A four-state model of the C2–C3 π bond order in borepin, bounded by hand

Borepin, C₆H₇B, is the planar ring BH–CH–CH–CH–CH–CH–CH, numbered 1 to 7 in that order. The ring atoms lie on a circle in the yz plane, with z pointing from its centre to B1 and numbers increasing from +z towards +y, and outside bonds are radial. Its bonds, and their symmetric copies, are B1–C2 = 1.53, C2–C3 = 1.38, C3–C4 = 1.42, C4–C5 = 1.38, B–H = 1.19 and C–H = 1.09 Å. Take the Coulomb Hamiltonian Ĥ of 6 π electrons (42 more are frozen) in 7 orbitals: π₁² π₂² π₃² of Hartree–Fock (RHF) in cc-pVDZ, and the 4 virtual π combinations closest to the STO-3G space. A is the C2–C3 π bond order, ½(u†v + v†u) summed over spin, for their atomic p_x orbitals u and v, averaged over its C₂v images. Atomic orbitals are the valence STO-3G functions, projected on the active orbitals and Löwdin-orthogonalized.

Keep only the RHF determinant Φ and the normalized parts π₃² → π₄² of ĤΦ, π₃ → π₅ of AΦ and π₂ π₃ → π₄ π₅ of ĤΦ. In that order, rounding defines a finite model. With rows separated by semicolons, the energy above Φ's, in 0.01 Eh, is
H = [0, 7, 0, 8; 7, 51, −1, −1; 0, −1, 32, −3; 8, −1, −3, 68],
and A = 0.8063 + 0.01B, with
B = [0, 0, 14, 0; 0, −35, 0, 0; 14, 0, −12, −12; 0, 0, −12, −45].
Enclose ⟨B⟩ in the lowest eigenvector ψ of H, whose eigenvalue is E₀. Bounds are rounded outwards.

The bounds on s² and 2sΔ, and the second proof's energy U, are rounded up before they are used. Widths and the percentage come from the printed numbers.

Without its first row and column, H has Gershgorin discs that start at 51 − 1 − 1 = 49, 32 − 1 − 3 = 28 and 68 − 1 − 3 = 64. By interlacing, its second eigenvalue is at least β = 28. The discs of B give −57 ≤ B ≤ 14. A trial vector with mean energy U and variance σ² is within an angle of ψ whose sine s obeys s² ≤ σ²/(σ² + (β − U)²). If B has mean b and variance Δ² in it, splitting ψ along and across it gives b − 2sΔ − s²(b + 57) ≤ ⟨B⟩ ≤ b + 2sΔ + s²(14 − b).

Φ itself has U = b = 0, σ² = 7² + 8² = 113 and Δ² = 14² = 196. So s² ≤ 113/(113 + 28²) ≈ 0.126, 2sΔ ≤ 9.94, and ⟨B⟩ lies in [−18, 12].

First-order perturbation theory gives (1, −7/51, 0/32, −8/68), and 20 times that rounds to v = (20, −3, 0, −2). Then v·v = 413, Hv = (−37, −11, 9, 27) and Bv = (0, 105, 304, 90), so U = −761/413 ≈ −1.84262, σ² = 2300/413 − U² ≈ 2.1738, b = −495/413 ≈ −1.199 and Δ² = 111541/413 − b² ≈ 268.6. So s² ≤ 2.1738/(2.1738 + 29.843²) ≈ 0.00244, 2sΔ ≤ 1.62, and ⟨B⟩ lies in [−3.0, 0.5].

Correcting each entry but the first by its residual over H_ii − U gives (20, −3 + 16.5/52.8, −9/33.8, −2 − 23.3/69.8), and 5 times that rounds to v = (100, −13, −1, −12). Then v·v = 10314, Hv = (−187, 50, 17, 0) and Bv = (−14, 455, 1556, 552), so U = −19367/10314 ≈ −1.877739, σ² = 37758/10314 − U² ≈ 0.13495, b = −15495/10314 ≈ −1.502 and Δ² = 2933061/10314 − b² ≈ 282.1. So s² ≤ 0.13495/(0.13495 + 29.878²) ≈ 0.000152, 2sΔ ≤ 0.415, and ⟨B⟩ lies in [−1.93, −1.08].

A second proof needs no gap. If H + λB − L is positive, its mean in ψ gives λ⟨B⟩ ≥ L − E₀ ≥ L − U, with U = −1.8777 from the last v. Each L is just under the lowest eigenvalue of H + λB, found numerically, at the best of 12 round λ of each sign. For λ = 0.02 and L = −1.9164 that matrix is [1.9164, 7, 0.28, 8; 7, 52.2164, −1, −1; 0.28, −1, 33.6764, −3.24; 8, −1, −3.24, 69.0164]. Eliminating from the last row up, exactly but shown rounded, leaves [0.98908, 7.11591, 0.65556; 7.11591, 52.20191, −1.04695; 0.65556, −1.04695, 33.5243], then [0.97626, 7.13639; 7.13639, 52.16922], and finally 0.97626 − 7.13639²/52.16922 ≈ 6×10⁻⁵. All pivots are positive, so ⟨B⟩ ≥ (−1.9164 + 1.8777)/0.02 = −1.935.

For λ = −0.02 and L = −1.8506 that matrix is [1.8506, 7, −0.28, 8; 7, 53.5506, −1, −1; −0.28, −1, 34.0906, −2.76; 8, −1, −2.76, 70.7506]. Eliminating from the last row up, exactly but shown rounded, leaves [0.94601, 7.11307, 0.03208; 7.11307, 53.53647, −1.03901; 0.03208, −1.03901, 33.98293], then [0.94598, 7.11405; 7.11405, 53.5047], and finally 0.94598 − 7.11405²/53.5047 ≈ 9×10⁻⁵. All pivots are positive, so ⟨B⟩ ≤ (−1.8506 + 1.8777)/(−0.02) = −1.355.

The second proof's interval is 1.5 times narrower than the first proof's best. Together they put ⟨B⟩ in [−1.93, −1.355], and this model's ⟨A⟩ in [0.787, 0.79275]. Diagonalization (uncertified) gives E₀ = −1.8802, a second eigenvalue of 31.7 against β = 28, and ⟨B⟩ = −1.644, of whose size the width is 35%. With all ¹A₁ states of these orbitals, ⟨A⟩ would be 0.763; the bounds cover neither the truncation nor the rounding.